Is there a gap in a qubit chain with the moves 0011 ↔ 0111 and 1001 ↔ 1010?

Each site of an infinite chain has the states |0⟩, |1⟩, and H = Σhᵢ, where hᵢ acts on 4 consecutive sites as P₁ + 2P₂ + P₃, with orthogonal projectors on
P₁: |0011⟩ − 2|0111⟩
P₂: |1001⟩ − 2|1010⟩
P₃: the span of |0110⟩, |1000⟩, |1100⟩
Bound Δ, the infimum of the positive spectrum over all finite defects and domain walls between zero-energy states.

All bounds are rounded outwards (lower ones down, upper ones up). The percentage width comes from the printed bounds, as does the percentage after “at least”, which is rounded down.

Up to period 3, the repeating patterns on which no term acts are 0 and 1.

Upper bounds. H maps a finite defect in such patterns only to other shapes and positions of it, and any positive level among these is at least Δ (z is the Bloch phase per step, tried at ±1). A search of hundreds of defects for low levels gave these examples:
- …111 01 000… and …111 001 000… form a closed class, which stays in place. On it 5H = [[13,−4], [−4,12]]. Here the lowest level is (25 − √65)/10 ≤ 1.694.
- …000 101 000… and …000 1001 000… form a closed class, which stays in place. On it 5H = [[13,−4], [−4,7]]. Here the lowest level is 1.
- …000 111… only hops, in steps of 1. On it 5H = 5 − 2z − 2z⁻¹. At z = 1 this is 1/5.

On 5 sites, h₁+h₂ splits the strings on which it acts into connected classes:
00011 00111 01111: [[1,−2,0], [−2,5,−2], [0,−2,4]]/5, eigenvalues 0, 3/5, 7/5
00110 01110: [[6,−2], [−2,4]]/5, characteristic polynomial 5x² − 10x + 4, eigenvalues (5 − √5)/5, (5 + √5)/5
01000 (and 5 more with this spectrum): 1
01001 01010 (and 1 more with this spectrum): [[2,−4], [−4,8]]/5, eigenvalues 0, 2
01100 (and 1 more with this spectrum): 2
10011 10101 10111: [[3,−4,−2], [−4,8,0], [−2,0,4]]/5, characteristic polynomial x(25x² − 75x + 48), eigenvalues 0, (15 − √33)/10, (15 + √33)/10
11001 11010: [[7,−4], [−4,8]]/5, characteristic polynomial 5x² − 15x + 8, eigenvalues (15 − √65)/10, (15 + √65)/10

On 7 sites, h₁+h₂+h₃+h₄ has these lowest classes:
0000110 0001110 0011110 0111110: [[6,−2,0,0], [−2,5,−2,0], [0,−2,5,−2], [0,0,−2,4]]/5, characteristic polynomial 125x⁴ − 500x³ + 685x² − 370x + 64, eigenvalues 0.330, 0.733, 1.27, 1.67
0100011 0100111 0101011 0101111: [[6,−2,0,0], [−2,7,−4,−2], [0,−4,8,0], [0,−2,0,4]]/5, characteristic polynomial 125x⁴ − 625x³ + 1030x² − 656x + 128, eigenvalues 0.348, 0.941, 1.30, 2.42
0100100 0101000: [[2,−4], [−4,13]]/5, characteristic polynomial 5x² − 15x + 2, eigenvalues (15 − √185)/10, (15 + √185)/10
0100101 0100110 0101001 0101010 0101110: [[2,0,−4,0,0], [0,8,0,−4,−2], [−4,0,10,−4,0], [0,−4,−4,16,0], [0,−2,0,0,4]]/5, characteristic polynomial 625x⁵ − 5000x⁴ + 13200x³ − 13600x² + 4592x − 128, eigenvalues 0.0306, 0.588, 1.38, 2.13, …
the 10 strings connected to 1000011: eigenvalues 0.0484, 0.466, 0.588, 0.996, …
1001001 1001010 1001100 1010001 1010010 1010100 1011100: [[4,−4,0,−4,0,0,0], [−4,10,0,0,−4,0,0], [0,0,13,0,0,−4,−2], [−4,0,0,13,0,0,0], [0,−4,0,0,10,−4,0], [0,0,−4,0,−4,16,0], [0,0,−2,0,0,0,9]]/5, eigenvalues 0.115, 1.17, 1.60, 2.25, …

Lower bounds. Let εₘ be the least nonzero level of m consecutive terms with open ends. Terms more than 3 apart commute, so their products are ≥ 0, and ‖h‖ ≤ 2. Squaring the block and adding its translates, as Knabe did, then gives Δ ≥ (mεₘ − 3² × 2)/(m − 3), which no length below makes positive. More flexibly, a semidefinite program makes Σᵢⱼhᵢhⱼ/(m − |i − j|) − γΣhᵢ/m + Y⊗1 − 1⊗Y ≥ 0 on the block, where Y acts on the excited states of m − 1 terms, within each class of strings that they connect. Over all translates Y cancels and only distant products are missing, so H² ≥ γH and Δ ≥ γ.
m | largest matrix | εₘ ≥ | in the class of | unknowns in Y | γ | seconds
4 | 10 | 0.0305 | 0100101 | 82 | fails (≈ −0.98) | 0.07
5 | 28 | 0.0305 | 00100101 | 258 | fails (≈ −0.18) | 0.1
6 | 35 | 0.0305 | 000100101 | 942 | 0.199999 | 0.9
7 | 100 | 0.0305 | 0000100101 | – | not run | 0.1
8 | 245 | 0.0305 | 00000100101 | – | not run | 0.2

What mattered at m = 6. Each version of that inequality is limited by a worst block state (uncertified), whose products at distance 0, 1, … add up to about the best γ, in units of its energy. With Y = 0 it has ≈0, ≈0, 48, <1, 31, 21% of its energy on successive terms, whereas Y forces equal shares.
version | % of its energy in the leading parts of h | products by distance | γ
Y = 0 | P₂: 71, P₁: 23, P₃: 6 | 1.714, 0.145, −1.805, −1.120, ≈0, ≈0 | none
no products beyond distance 3 | P₂: 78, P₃: 20, P₁: 2 | 1.779, 0.006, −0.479, −1.106 | 0.19932
full | P₁: 100 | 1.000, −0.800, ≈0, ≈0, ≈0, ≈0 | 0.199999

So 0.199999 ≤ Δ ≤ 1/5, a width of under 0.001% of the upper bound. The level ε₈ ≤ 0.0306, with ≈0, ≈0, ≈0, ≈0, ≈0, 46, ≈0, 54% of its energy on successive terms, lies at least 84% below Δ: the ends put it inside the bulk gap.